A moment hierarchy for spins 1/2 on a polyhedron of 5 triangles, 5 quadrilaterals and 5 pentagons

All 17 sites have spin s = 1/2. H = Σ J Sᵢ·Sⱼ over 30 bonds:
J = 1 on the path 1–2–…–17, 1–6, 1–8, 2–10, 3–6, 4–11, 5–14, 6–15, 7–16, 9–12, 9–17, 10–12, 11–13, 12–17, 13–17
It has 131,072 states and 10 site symmetries. Enclose its ground-state energy E₀.

Bounds are rounded outwards (lower ones down, upper ones up). Gaps and percentages come from the printed bounds.

Luttinger–Tisza. As a matrix, J + diag(μ) ⪰ 0 for μ = 2.89 on {1,3,5,7,15}, 2.65 on {2,4,8,14,16}, 4.99 on {6}, 2.02 on {9,10,11,13,17} and 2.42 on {12}. Then H + ½Σ μSᵢ² is a sum of squares, and E₀ ≥ −½Σ μ s(s+1) = −½(5×2.89×0.75 + 5×2.65×0.75 + 4.99×0.75 + 5×2.02×0.75 + 2.42×0.75) ≥ −16.9538. With s² instead, unentangled states have ⟨H⟩ ≥ −5.6513.

Or split H into solvable pieces and their symmetry images, and add up the minima. S(A) sums the spins on the sites A:
  0.75 S₆·S(1,3,5,7,15) ≥ −0.75×(1/2)×(5/2 + 1) = −1.3125
  0.25 S₁·S(2,6,8) ≥ −0.25×(1/2)×(3/2 + 1) = −0.3125; likewise S₃·S(2,4,6), S₅·S(4,6,14), S₇·S(6,8,16) and S₁₅·S(6,14,16)
  0.75 S₂·S(1,3,10) ≥ −0.75×(1/2)×(3/2 + 1) = −0.9375; likewise S₄·S(3,5,11), S₈·S(1,7,9), S₁₄·S(5,13,15) and S₁₆·S(7,15,17)
  0.25 S₉·S(8,10,17) ≥ −0.25×(1/2)×(3/2 + 1) = −0.3125; likewise S₁₀·S(2,9,11), S₁₁·S(4,10,13), S₁₃·S(11,14,17) and S₁₇·S(9,13,16)
  0.25 S(9,10,12)² ≥ 0.25×(1/2)×(3/2) = 0.1875; likewise S(9,12,17)², S(10,11,12)², S(11,12,13)² and S(12,13,17)²
Pairs in several pieces get their full J: 0.75 + 0.25 = 1 on 1–2, 1–6, 2–10; 0.5 + 2×0.25 = 1 on 9–10; 2×0.5 = 1 on 9–12 (and pairs equivalent by symmetry). Subtract the squares' s(s+1) terms, 3.75×0.75 = 2.8125. So E₀ ≥ −1.3125 − 5×0.3125 − 5×0.9375 − 5×0.3125 + 5×0.1875 − 2.8125 = −11. Luttinger–Tisza's optimum would make 0.75 S₆·S(1,3,5,7,15) ≈ −2.8, below its minimum.

Singlets on 1–8, 3–4, 5–14, 6–15, 7–16, 9–17, 10–12, 11–13 give E₀ ≤ −8×0.75 = −6.

Matrix-product states of spin 1/2 keeping 10, 30, 100 and 126 multiplets (2 s) certify E₀ ≤ −8.7225, −8.8124, −8.8172 and −8.8172. From below, minimize ⟨H⟩ over moments that obey ⟨O†O⟩ ≥ 0 for O in a growing span of operators, and two commutator conditions that any ground state meets. Quadratics are Sᵢ·Sⱼ, Sᵢ×Sⱼ and the symmetric traceless tensors SᵢᵃSⱼᵇ. Gaps are relative to the best trial energy, −8.8172:
  the identity and the 17 spins, which is Luttinger–Tisza with the best μ (22 moments, <0.1 s): E₀ ≥ −16.9146, gap 92%
  + quadratics on the 30 bonds (140 moments, 0.1 s): E₀ ≥ −9.8787, gap 12%
  + quadratics on 80 pairs within distance 2 (635 moments, 0.5 s): E₀ ≥ −9.5987, gap 8.9%
  + quadratics on all 136 pairs (796 moments, 2 s): E₀ ≥ −9.3701, gap 6.3%
  + ⟨[H, Sᵢ·Sⱼ×Sₖ]⟩ = 0 (796 moments, 1 s): E₀ ≥ −9.3333, gap 5.9%
  + ⟨[O†, [H, O]]⟩ ≥ 0 (796 moments, 4 s): E₀ ≥ −9.3008, gap 5.5%
  + Sᵢ(Sⱼ·Sₖ) and Sᵢ·Sⱼ×Sₖ on connected sites (2896 moments, 15 s): E₀ ≥ −9.0682, gap 2.8%
So −0.53343 ≤ E₀/17 ≤ −0.51865. Entanglement gains at least −5.6513 + 8.8172 = 3.1659, and the enclosure's width, 0.251, is 7.9% of that.

The quadratics gain 7.5445 in reaching −9.3701. That bound falls to −9.5698 (3% of the gain lost) without Sᵢ·Sⱼ, falls to −9.5558 (2% of the gain lost) without Sᵢ×Sⱼ and falls to −9.3819 (under 1% of the gain lost) without the tensors.

Uncertified mean ⟨Sᵢ·Sⱼ⟩ in the last relaxation (trial state in brackets), for 55 of the 136 pairs:
  distance 1: −0.398 (−0.370) on 10 pairs like 1–2, −0.320 (−0.321) on 5 pairs like 1–6, −0.244 (−0.327) on 5 pairs like 2–10, −0.278 (−0.163) on 5 pairs like 9–10, −0.174 (−0.213) on 5 pairs like 9–12
  distance 2: 0.201 (0.208) on 5 pairs like 1–3, 0.160 (0.170) on 5 pairs like 1–5
  distance 3: −0.159 (−0.155) on 10 pairs like 1–4
  distance 4: 0.059 (0.084) on 5 pairs like 1–13
The pieces' gap of 25% arises as the trial state's unrounded correlations give 0.75 S₆·S(1,3,5,7,15) ≈ −1.20 against −1.3125, 0.25 S₁·S(2,6,8) ≈ −0.27 against −0.3125, 0.75 S₂·S(1,3,10) ≈ −0.80 against −0.9375, 0.25 S₉·S(8,10,17) ≈ −0.16 against −0.3125 and 0.25 S(9,10,12)² ≈ 0.27 against 0.1875.

With ⟨H⟩ at most the trial energy, quadratics and commutators certify that in any ground state ⟨Sᵢ·Sⱼ⟩, averaged over the 5 pairs like 9–10, is in [−0.387, −0.012], out of [−0.75, 0.25]. Likewise S(S+1) ≤ 3.4, so the total spin is 1/2.